A moment hierarchy for spins 1 on a ring of 16 with second-neighbour bonds

All 16 sites have spin s = 1. H = Σ J Sᵢ·Sⱼ over 32 bonds:
J = 1 on the path 1–2–…–16, 1–3, 1–15, 1–16, 2–4, 2–16, 3–5, 4–6, 5–7, 6–8, 7–9, 8–10, 9–11, 10–12, 11–13, 12–14, 13–15, 14–16
It has 4.3×10⁷ states and 32 site symmetries. Enclose its ground-state energy E₀.

Bounds are rounded outwards (lower ones down, upper ones up), and μ is rounded up. Gaps and percentages come from the printed bounds.

Luttinger–Tisza. The matrix J has det(x − J) = x(x + 2)²(x − 4)(x² − 2)²(x⁴ − 8x² − 8x − 2)². Its lowest eigenvalue is about −2.1796 (2-fold), so J + μ ⪰ 0 for μ = 2.18. Then H + ½Σ μSᵢ² is a sum of squares, and E₀ ≥ −½Σ μ s(s+1) = −½(16×2.18×2) ≥ −34.880. With s² instead, unentangled states have ⟨H⟩ ≥ −17.440.

Or split H into solvable pieces and their symmetry images, and add up the minima. S(A) sums the spins on the sites A:
  0.25 S₁·S(3,15) ≥ −0.25×1×(2 + 1) = −0.75 [16 images]
  0.25 S(1,2,3)² ≥ 0 [16 images]
Pairs in several pieces get their full J: 2×0.5 = 1 on 1–2; 0.5 + 2×0.25 = 1 on 1–3 (and pairs equivalent by symmetry). Subtract the squares' s(s+1) terms, 12×2 = 24. So E₀ ≥ −16×0.75 − 24 = −36.

From above, couple spins of sizes a and b to c (a ⊗ b → c), step by step. In a coupled state Sᵢ acts as gᵢS(A) (projection theorem), with g = 1 at first. Joining A to B adds the energy K times the product S(A)·S(B), where K = Σ J gᵢgⱼ over the bonds between them:
  Align S(1,4) to 2: g = 1/2.
  Align S(2,15) to 2: g = 1/2.
  Align S(3,6) to 2: g = 1/2.
  Align S(5,8) to 2: g = 1/2.
  Align S(7,10) to 2: g = 1/2.
  Align S(11,14) to 2: g = 1/2.
  Align S(13,16) to 2: g = 1/2.
  S(7,10) with S₉, 2 ⊗ 1 → 1: product (2 − 6 − 2)/2 = −3, K = 2×1×(1/2) = 1, energy −3; g scales by (6 − 3)/2 = 3/2 and −1/2.
  S(11,14) with S₁₂, 2 ⊗ 1 → 1: product (2 − 6 − 2)/2 = −3, K = 2×1×(1/2) = 1, energy −3; g scales by (6 − 3)/2 = 3/2 and −1/2.
  S(11,12,14) with S(13,16), 1 ⊗ 2 → 1: product (2 − 2 − 6)/2 = −3, K = 3×1×(1/2)×(3/4) + 1×(−1/2)×(1/2) = 0.875, energy −2.625; g scales by (2 − 3)/2 = −1/2 and 3/2.
  S(2,15) with S(11,12,13,14,16), 2 ⊗ 1 → 1: product (2 − 6 − 2)/2 = −3, K = 3×1×(1/2)×(3/4) + 1×(−3/8)×(1/2) = 0.9375, energy −2.8125; g scales by (6 − 3)/2 = 3/2 and −1/2.
  S(1,4) with S(2,11…16), 2 ⊗ 1 → 1: product (2 − 6 − 2)/2 = −3, K = 3×1×(1/2)×(3/4) + 1×(−3/8)×(1/2) = 0.9375, energy −2.8125; g scales by (6 − 3)/2 = 3/2 and −1/2.
  S(5,8) with S(7,9,10), 2 ⊗ 1 → 1: product (2 − 6 − 2)/2 = −3, K = 3×1×(1/2)×(3/4) + 1×(−1/2)×(1/2) = 0.875, energy −2.625; g scales by (6 − 3)/2 = 3/2 and −1/2.
  S(1,2,4,11…16) with S(5,7,8,9,10), 1 ⊗ 1 → 2: product (6 − 2 − 2)/2 = 1, K = 1×(3/4)×(3/4) + 1×(−3/32)×(1/4) + 1×(−3/8)×(−3/32) + 1×(−3/8)×(1/16) = 141/256, energy 141/256; g scales by 1/2 and 1/2.
  S(1,2,4,5,7…16) with S(3,6), 2 ⊗ 2 → 0: product (0 − 6 − 6)/2 = −6, K = 6×1×(3/8)×(1/2) + 2×1×(−3/16)×(1/2) = 0.9375, energy −5.625.
So E₀ ≤ −2×3 − 2×2.625 − 2×2.8125 + 141/256 − 5.625 = −5619/256, with S = 0.

Matrix-product states of spin 0 keeping 10, 30, 100 and 300 multiplets (7 s) certify E₀ ≤ −23.614, −24.065, −24.148 and −24.151. From below, minimize ⟨H⟩ over moments that obey ⟨O†O⟩ ≥ 0 for O in a growing span of operators, and two commutator conditions that any ground state meets. Quadratics are Sᵢ·Sⱼ, Sᵢ×Sⱼ and the symmetric traceless tensors SᵢᵃSⱼᵇ (also with i = j). Gaps are relative to the best trial energy, −24.151:
  the identity and the 16 spins, which is Luttinger–Tisza with the best μ (8 moments, <0.1 s): E₀ ≥ −34.874, gap 44%
  + quadratics on the 32 bonds (90 moments, 0.2 s): E₀ ≥ −25.666, gap 6.3%
  + quadratics on 64 pairs within distance 2 (210 moments, 0.2 s): E₀ ≥ −25.404, gap 5.2%
  + quadratics on all 120 pairs (284 moments, 0.5 s): E₀ ≥ −25.253, gap 4.6%
  + ⟨[H, Sᵢ·Sⱼ×Sₖ]⟩ = 0 (284 moments, 0.3 s): E₀ ≥ −25.232, gap 4.5%
  + ⟨[O†, [H, O]]⟩ ≥ 0 (284 moments, 1 s): E₀ ≥ −25.026, gap 3.6%
  + Sᵢ(Sⱼ·Sₖ) and Sᵢ·Sⱼ×Sₖ on connected sites (1324 moments, 6 s): E₀ ≥ −24.545, gap 1.6%
So −1.5341 ≤ E₀/16 ≤ −1.5094. Entanglement gains at least −17.44 + 24.151 = 6.711, and the enclosure's width, 0.394, is 5.9% of that.

The quadratics gain 9.621 in reaching −25.253. That bound falls to −26.118 (9% of the gain lost) without Sᵢ·Sⱼ, falls to −29.957 (49% of the gain lost) without Sᵢ×Sⱼ and falls to −25.291 (under 1% of the gain lost) without the tensors.

Uncertified mean ⟨Sᵢ·Sⱼ⟩ in the last relaxation (trial state in brackets), for 112 of the 120 pairs:
  distance 1: −0.362 (−0.346) on 16 pairs like 1–2, −1.172 (−1.163) on 16 pairs like 1–3
  distance 2: 0.551 (0.520) on 16 pairs like 1–4, 0.352 (0.339) on 16 pairs like 1–5
  distance 3: −0.477 (−0.445) on 16 pairs like 1–6, 0.012 (0.009) on 16 pairs like 1–7
  distance 4: 0.174 (0.158) on 16 pairs like 1–8
The pieces' gap of 49% arises as the trial state's unrounded correlations give 0.25 S₁·S(3,15) ≈ −0.58 against −0.75 and 0.25 S(1,2,3)² ≈ 0.57 against 0.

With ⟨H⟩ at most the trial energy, quadratics and commutators certify that in any ground state ⟨Sᵢ·Sⱼ⟩, averaged over the 16 pairs like 1–2, is in [−0.651, −0.12], out of [−2, 1]. Likewise S(S+1) ≤ 4.7, so the total spin is at most 1.